Two-dimensional Be²⁺: a lower bound from the local energy, built term by term

Electrons 1 and 2 move in the xy plane around a fixed nucleus of charge 4. Their distances from it are a and b, and from each other u, and ∇ acts on the coordinates of both. E is the ground-state energy. In units of 1/4 bohr and 16 hartree
  H = −∇²/2 + V, with V = −1/a − 1/b + 1/(4u).
A large variational calculation gives E ≈ −3.44984 (computed), and the continuum starts at −2. The task is to prove a lower bound without a basis set.

Use Hylleraas's coordinates s = a + b, t = a − b and u. Let p = ab, and let c = (a² + b² − u²)/(2ab) be the cosine of the angle at the nucleus. So V = 1/(4u) − s/p, and the configurations are |t| ≤ u ≤ s. The lowest state is unique and has no nodes, so it is a function of s, t and u that is even in t. With Δ = ∇²,
  |∇s|² = 2, |∇t|² = 2, |∇u|² = 2, ∇s·∇t = 0, ∇s·∇u = s(1 − c)/u, ∇t·∇u = t(1 + c)/u, Δs = s/p, Δt = −t/p, Δu = 2/u.

The local energy of φ = exp(−S) is
  W = Hφ/φ = V + ΔS/2 − |∇S|²/2.
For any state ψ of this form, integration by parts gives ⟨ψ|H − W|ψ⟩ = ∫|∇ψ − ψ∇φ/φ|²/2 ≥ 0, so E ≥ inf W (Barta's inequality). Here S must be finite inside the region. It may have cusps, but no kink across a surface, which would add a delta function to W. W is concave in the coefficients of S, so optimizing them is a convex problem with one constraint for each configuration, and only a few constraints are active. Adding a multiple of f to S changes W at the rate Δf/2 − ∇S·∇f. It can raise the best bound by at most its coefficient times the sum of these rates, weighted by the active constraints' Lagrange multipliers. Limits are for ε → 0⁺. Where W diverges, the constraint is that its leading coefficient is not negative, and the rates are those of that coefficient. The rates use the printed coefficients. Multipliers and optimized values are only computed. The multipliers add up to 1, apart from those where W diverges, and negligible ones are left out. “Proved” means that W ≥ the bound, with its denominators cleared, was verified rigorously for all configurations by Bernstein subdivision. Proved bounds are rounded down, and the gaps and their percentages come from the bounds and E as printed.

Start with S = αs + βu, for which
  W = (4β + 1)/(4u) − α² − β² − αβs(1 − c)/u + (α − 2)s/(2p).
With β = 0 and α = 2, E ≥ −4 is proved, which leaves a gap of 0.55 to the computed E.
At the optimum, the active constraints are:
  (1) s = 2/ε, t = 1/ε, u = 1/ε (both far away, in line on the same side of the nucleus): W → −α² − β², multiplier 1
  (2) s = 1 + ε, t = 1, u = 1 (electron 2 at the nucleus, in line on the same side of the nucleus): εW → α − 2, multiplier 4

Each new term comes from a scan of simple ones, with constants sized from the variational wave function. Every candidate in turn is added, with all the coefficients roughly optimized, and one is picked by how much of the gap it closes, with a penalty for a long Δf. The other candidates shown are sampled afterwards, favouring those that gain, but leaving out any that beat it or nearly tie. Pairs of the candidates shown are tried too, though some may be skipped. A pair is kept only if it looks clearly better than those tried that include the term picked and have no tiny coefficient. The search also tries dropping a term that it added earlier, or changing any constant in it. These tries are reported only when they are adopted.

Round 1. About 100 candidates are tried for a term γf, including these:
  f = t⁴/s³, Δf = 24t²/s³ + 24t⁴/s⁵ − 7t⁴/(s³p).
  f = u², Δf = 8. It makes ε²W → −4γ² at s = 1/ε, t = 0, u = 1/ε, so γ = 0.
  f = t²u/s², Δf = 2t²(1 + 4c)/(s²u) + 4u/s² + 12t²u/s⁴ − 4t²u/(s²p).
  f = a²/(2 + a) + b²/(2 + b), Δf = 4/(2 + a) − 5a/(2 + a)² + 2a²/(2 + a)³ + 4/(2 + b) − 5b/(2 + b)² + 2b²/(2 + b)³.
  f = ln(2 + a) + ln(2 + b), Δf = 1/(a(2 + a)) − 1/(2 + a)² + 1/(b(2 + b)) − 1/(2 + b)².
  f = t⁴/(0.3 + s)⁴, Δf = 24t²/(0.3 + s)⁴ − 4t⁴/(p(0.3 + s)⁴) − 4st⁴/(p(0.3 + s)⁵) + 40t⁴/(0.3 + s)⁶.
  f = u²/(1 + u), Δf = 8/(1 + u) − 10u/(1 + u)² + 4u²/(1 + u)³.
With all the coefficients optimized again:
  f | rates at (1), (2) | weighted sum | best γ | bound
  t⁴/s³ | 0.75, −7 | −27 | −0.0072 | −3.91
  t²u/s² | 1, −4 | −15 | −0.017 | −3.90
  a²/(2 + a) + b²/(2 + b) | −4, 0 | −4 | −0.31 | −3.73
  ln(2 + a) + ln(2 + b) | 0, 0.5 | 2 | 0.98 | −3.72
  t⁴/(0.3 + s)⁴ | 0, −2.5 | −10 | no gain (meaning under about 1% of what is left to gain)
  u²/(1 + u) | 0, 0 | 0 | no gain
Keep ln(2 + a) + ln(2 + b), so that S = αs + βu + γ(ln(2 + a) + ln(2 + b)).
With γ = 1, β = −0.02 and α = 1.52, E ≥ −3.73 is proved, which leaves a gap of 0.28.
At the optimum, the active constraints are:
  (1) s = 1.24, t = 0.99, u = 0.99 (in line on the same side of the nucleus): multiplier 0.68
  (2) s = 0.8, t = 0.1, u = 0.8 (in line on opposite sides of the nucleus): multiplier 0.32
Constraint (1) lies on u = t, where
  W = (4β + 1)/(4t) + γ/((2 + 0.5s + 0.5t)(s + t)) − γ/(2(2 + 0.5s + 0.5t)²) + 2γ/((4 + s − t)(s − t)) − 2γ/(4 + s − t)² + 2(α − 2)s/(s² − t²) − (α + 0.5γ/(2 + 0.5s + 0.5t) + γ/(4 + s − t))² − (β + 0.5γ/(2 + 0.5s + 0.5t) − γ/(4 + s − t))².

Round 2. About 100 candidates are tried for a term δf, including these:
  f = st²/(s² + t²), Δf = 4s(s⁴ − 7s²t² + 4t⁴)/((s² + t²)²(s² − t²)).
  f = ln(0.5 + a) + ln(0.5 + b), Δf = 1/(a(0.5 + a)) − 1/(0.5 + a)² + 1/(b(0.5 + b)) − 1/(0.5 + b)².
  f = t²/u, Δf = −2t²(1 + 2c)/u³ + 4/u − 2t²/(up).
  f = u²/(0.3 + s), Δf = 8/(0.3 + s) − 4s(1 − c)/(0.3 + s)² − su²/(p(0.3 + s)²) + 4u²/(0.3 + s)³.
  f = u²/(s + u), Δf = 2(4s³ − s²u − 2su² − 3t²u)/((s + u)²(s² − t²)).
  f = t²/(1 + u²), Δf = 4/(1 + u²) − 2t²/(p(1 + u²)) − 8t²(2 + c)/(1 + u²)² + 16t²u²/(1 + u²)³.
With all the coefficients optimized again:
  f | rates at (1), (2) | weighted sum | best δ | bound
  st²/(s² + t²) | −2.6, 2.3 | −1.0 | −0.045 | −3.688
  ln(0.5 + a) + ln(0.5 + b) | 0.86, −2.7 | −0.28 | −0.14 | −3.693
  t²/u | −7.9, 2.5 | −4.6 | −0.036 | −3.601
  u²/(0.3 + s) | 3.1, −2.9 | 1.2 | 0.062 | −3.662
  u²/(s + u) | 1.16, −1.61 | 0.27 | 0.27 | −3.650
  t²/(1 + u²) | −4.5, 1.2 | −2.7 | −0.058 | −3.620
Keep t²/u, so that S = αs + βu + γ(ln(2 + a) + ln(2 + b)) + δt²/u.
With δ = −0.036, γ = 0.4, β = −0.08 and α = 1.76, E ≥ −3.605 is proved, which leaves a gap of 0.16.
At the optimum, the active constraints are:
  (1) s = 2.18, t = 1.7, u = 1.7 (in line on the same side of the nucleus): multiplier 0.45
  (2) s = 0.75, t = 0.37, u = 0.6 (93° apart as seen from the nucleus): multiplier 0.32
  (3) s = 0.332, t = 0.118, u = 0.332 (in line on opposite sides of the nucleus): multiplier 0.23

Round 3. About 100 candidates are tried for a term ηf, including these:
  f = u²/(3 + s)³, Δf = 8/(3 + s)³ − 12s(1 − c)/(3 + s)⁴ − 3su²/(p(3 + s)⁴) + 24u²/(3 + s)⁵.
  f = t⁴/(1 + s)³, Δf = 24t²/(1 + s)³ − 4t⁴/(p(1 + s)³) − 3st⁴/(p(1 + s)⁴) + 24t⁴/(1 + s)⁵.
  f = t⁴/(0.3 + s)³, Δf = 24t²/(0.3 + s)³ − 4t⁴/(p(0.3 + s)³) − 3st⁴/(p(0.3 + s)⁴) + 24t⁴/(0.3 + s)⁵.
  f = t²u/s².
With all the coefficients optimized again:
  f | rates at (1), (2), (3) | weighted sum | best η | bound
  u²/(3 + s)³ | 0.063, 0.0054, 0.0035 | 0.031 | 2.1 | −3.561
  t⁴/(1 + s)³ | 0.82, 0.26, 0.064 | 0.47 | 0.0048 | −3.599
  t⁴/(0.3 + s)³ | 2.4, 1.3, 0.61 | 1.6 | 0.0049 | −3.593
  t²u/s² | 3.5, 2.3, 4.2 | 3.3 | 0.0080 | −3.583
Keep u²/(3 + s)³, so that S = αs + βu + γ(ln(2 + a) + ln(2 + b)) + δt²/u + ηu²/(3 + s)³.
With η = 2, δ = −0.032, γ = 0.5, β = −0.145 and α = 1.73, E ≥ −3.562 is proved, which leaves a gap of 0.11.
At the optimum, the active constraints are:
  (1) s = 0.872, t = 0.615, u = 0.872 (in line on opposite sides of the nucleus): multiplier 0.43
  (2) s = 1.59, t = 1.1, u = 1.1 (in line on the same side of the nucleus): multiplier 0.42
  (3) s = 0.76, t = 0, u = 0.28 (43° apart as seen from the nucleus): multiplier 0.15
  (4) s = ε, t = 0, u = ε (both at the nucleus, in line on opposite sides of the nucleus): εW → 2α + β + γ + 2δ − 15/4, multiplier 0.19
Constraint (3) lies on t = 0, where
  W = 2(α − 2)/s + (4β + 8δ + 1)/(4u) + 2γ/(s(2 + 0.5s)) − γ/(2 + 0.5s)² + 4η/(3 + s)³ − 18ηu²/(s(3 + s)⁴) + 12ηu²/(3 + s)⁵ − (s² − u²)(β + 2ηu/(3 + s)³)²/s² − (α + βu/s + γ/(2 + 0.5s) + 2ηu²/(s(3 + s)³) − 3ηu²/(3 + s)⁴)².

Round 4. About 100 candidates are tried for a term ζf, including these:
  f = t²/(0.3 + u), Δf = 4/(0.3 + u) − 2t²/(p(0.3 + u)) − 2t²(3 + 2c)/(u(0.3 + u)²) + 4t²/(0.3 + u)³.
  f = u². It makes ε²W → −4ζ² at s = 1/ε, t = 0, u = 1/ε, so ζ = 0.
  f = u³/(0.3 + s)³, Δf = 18u/(0.3 + s)³ − 18su(1 − c)/(0.3 + s)⁴ − 3su³/(p(0.3 + s)⁴) + 24u³/(0.3 + s)⁵.
  f = u³/(3 + s)³, Δf = 18u/(3 + s)³ − 18su(1 − c)/(3 + s)⁴ − 3su³/(p(3 + s)⁴) + 24u³/(3 + s)⁵.
  f = st²/(2 + s² + t²), Δf = 4s/(2 + s² + t²) − st²/(p(2 + s² + t²)) − 32st²/(2 + s² + t²)² − 2s³t²/(p(2 + s² + t²)²) + 2st⁴/(p(2 + s² + t²)²) + 16s³t²/(2 + s² + t²)³ + 16st⁴/(2 + s² + t²)³.
With all the coefficients optimized again:
  f | rates at (1), (2), (3), (4) | weighted sum | best ζ | bound
  t²/(0.3 + u) | −0.35, −2.8, 3.4, 0 | −0.82 | −0.030 | −3.543
  u³/(0.3 + s)³ | −4.9, 2.7, 1.7, 0 | −0.72 | no gain
  u³/(3 + s)³ | −0.070, 0.14, 0.040, 0 | 0.035 | 0.11 | −3.559
  st²/(2 + s² + t²) | −0.75, −0.75, 0.59, 0 | −0.55 | −0.082 | −3.541
Keep st²/(2 + s² + t²), so that S = αs + βu + γ(ln(2 + a) + ln(2 + b)) + δt²/u + ηu²/(3 + s)³ + ζst²/(2 + s² + t²).
With ζ = −0.08, η = 2, δ = −0.022, γ = 0.48, β = −0.142 and α = 1.728, E ≥ −3.544 is proved, which leaves a gap of 0.094.
At the optimum, the active constraints are:
  (1) s = 1.56, t = 0.79, u = 0.79 (in line on the same side of the nucleus): multiplier 0.49
  (2) s = 0.61, t = 0.37, u = 0.61 (in line on opposite sides of the nucleus): multiplier 0.32
  (3) s = 0.71, t = 0, u = 0.71 (in line on opposite sides of the nucleus): multiplier 0.19
  (4) s = 1.4ε, t = 0.4ε, u = 1.4ε (both at the nucleus, in line on opposite sides of the nucleus): εW → 14α/9 + 5β/7 + 7γ/9 + 3806δ/3087 − 739/252, multiplier 0.38
  (5) s = 2 + ε, t = 2, u = 2 (electron 2 at the nucleus, in line on the same side of the nucleus): εW → α + γ/2 − 2δ − 2ζ/5 − 12η/625 − 2, multiplier 0.099
Constraint (3) lies on s = u, t = 0, where
  W = (8α + 4β + 8δ − 15)/(4u) + 2γ/(u(2 + 0.5u)) − γ/(2 + 0.5u)² + 2ζu/(2 + u²) + 4η/(3 + u)³ − 18ηu/(3 + u)⁴ + 12ηu²/(3 + u)⁵ − (α + β + γ/(2 + 0.5u) + 2ηu/(3 + u)³ − 3ηu²/(3 + u)⁴)².

Round 5. About 70 candidates are tried for a term κf, including these:
  f = u²/(1 + s), Δf = 8/(1 + s) − 4s(1 − c)/(1 + s)² − su²/(p(1 + s)²) + 4u²/(1 + s)³.
  f = t²u/s².
  f = u²/(3 + u), Δf = 8/(3 + u) − 10u/(3 + u)² + 4u²/(3 + u)³.
  f = u/(3 + s)², Δf = 2/(u(3 + s)²) − 4s(1 − c)/(u(3 + s)³) − 2su/(p(3 + s)³) + 12u/(3 + s)⁴.
  f = u²/s, Δf = 4(1 + c)/s + 4u²/s³ − u²/(sp).
  f = ln(5 + s + u), Δf = 2/(u(5 + s + u)) + s/(p(5 + s + u)) − 4/(5 + s + u)² − 2s(1 − c)/(u(5 + s + u)²).
  f = ln(3 + u), Δf = 2/(u(3 + u)) − 2/(3 + u)².
With all the coefficients optimized again:
  f | rates at (1), (2), (3), (4), (5) | weighted sum | best κ | bound
  u²/(1 + s) | 2.1, −1.3, −1.3, 0, −0.44 | 0.32 | 0.046 | −3.529
  t²u/s² | 3.2, −1.1, 2.8, 1.1, −4 | 1.8 | 0.0018 | −3.539
  u²/(3 + u) | 0.95, −0.25, −0.43, 0, 0 | 0.30 | 0.13 | −3.525
  u/(3 + s)² | 0.125, −0.259, −0.196, 0.0794, −0.032 | −0.032 | −0.12 | −3.539
  u²/s | 3.8, −5.6, −3.7, −0.13, −1 | −0.78 | −0.0033 | −3.540
  ln(5 + s + u) | −0.094, −0.19, −0.58, 0.45, 0.11 | −0.035 | −0.15 | −3.539
  ln(3 + u) | 0.36, −0.64, −0.68, 0.24, 0 | −0.066 | −0.51 | −3.523
Some of their pairs, including the one that looked best, as κf + νg:
  f | g | best κ, ν | bound
  u²/s | ln(3 + u) | 0.0079, −0.52 | −3.521
  u²/(1 + s) | ln(5 + s + u) | 0.059, −0.10 | −3.526
  u²/s | ln(5 + s + u) | −0.0047, −0.11 | −3.537
  u²/(3 + u) | u/(3 + s)² | 0.19, 0.52 | −3.504
Keep u²/(3 + u) and u/(3 + s)², so that S = αs + βu + γ(ln(2 + a) + ln(2 + b)) + δt²/u + ηu²/(3 + s)³ + ζst²/(2 + s² + t²) + κu²/(3 + u) + νu/(3 + s)².
With ν = 0.5, κ = 0.19, ζ = −0.07, η = 0.9, δ = −0.0199, γ = 0.44, β = −0.21 and α = 1.753, E ≥ −3.507 is proved, which leaves a gap of 0.057.

So far, S = 1.753s − 0.21u + 0.44(ln(2 + a) + ln(2 + b)) − 0.0199t²/u + 0.9u²/(3 + s)³ − 0.07st²/(2 + s² + t²) + 0.19u²/(3 + u) + 0.5u/(3 + s)²
gives E ≥ −3.507. The gap is 10% of the first one, and 3.9% of the binding energy. Optimized, all the terms give −3.504, and leaving out one that was added earlier would give:
  without ln(2 + a) + ln(2 + b): −3.70
  without t²/u: −3.580
  without u²/(3 + s)³: −3.519
  without st²/(2 + s² + t²): −3.545
  without u²/(3 + u): −3.539

The search went further. Those steps are left out, as each gained little or was not proved, but they did lead to a better bound. The best one proved is E ≥ −3.497, which leaves a gap of 0.047, and comes from
  S = 1.7743s − 0.207u + 0.36(ln(2 + a) + ln(2 + b)) − 0.0214t²/u + 1.3u²/(3 + s)³ − 0.08st²/(2 + s² + t²) + 0.18u²/(3 + u) + 0.2u/(3 + s)² + 0.012 ln(0.5 + s + u).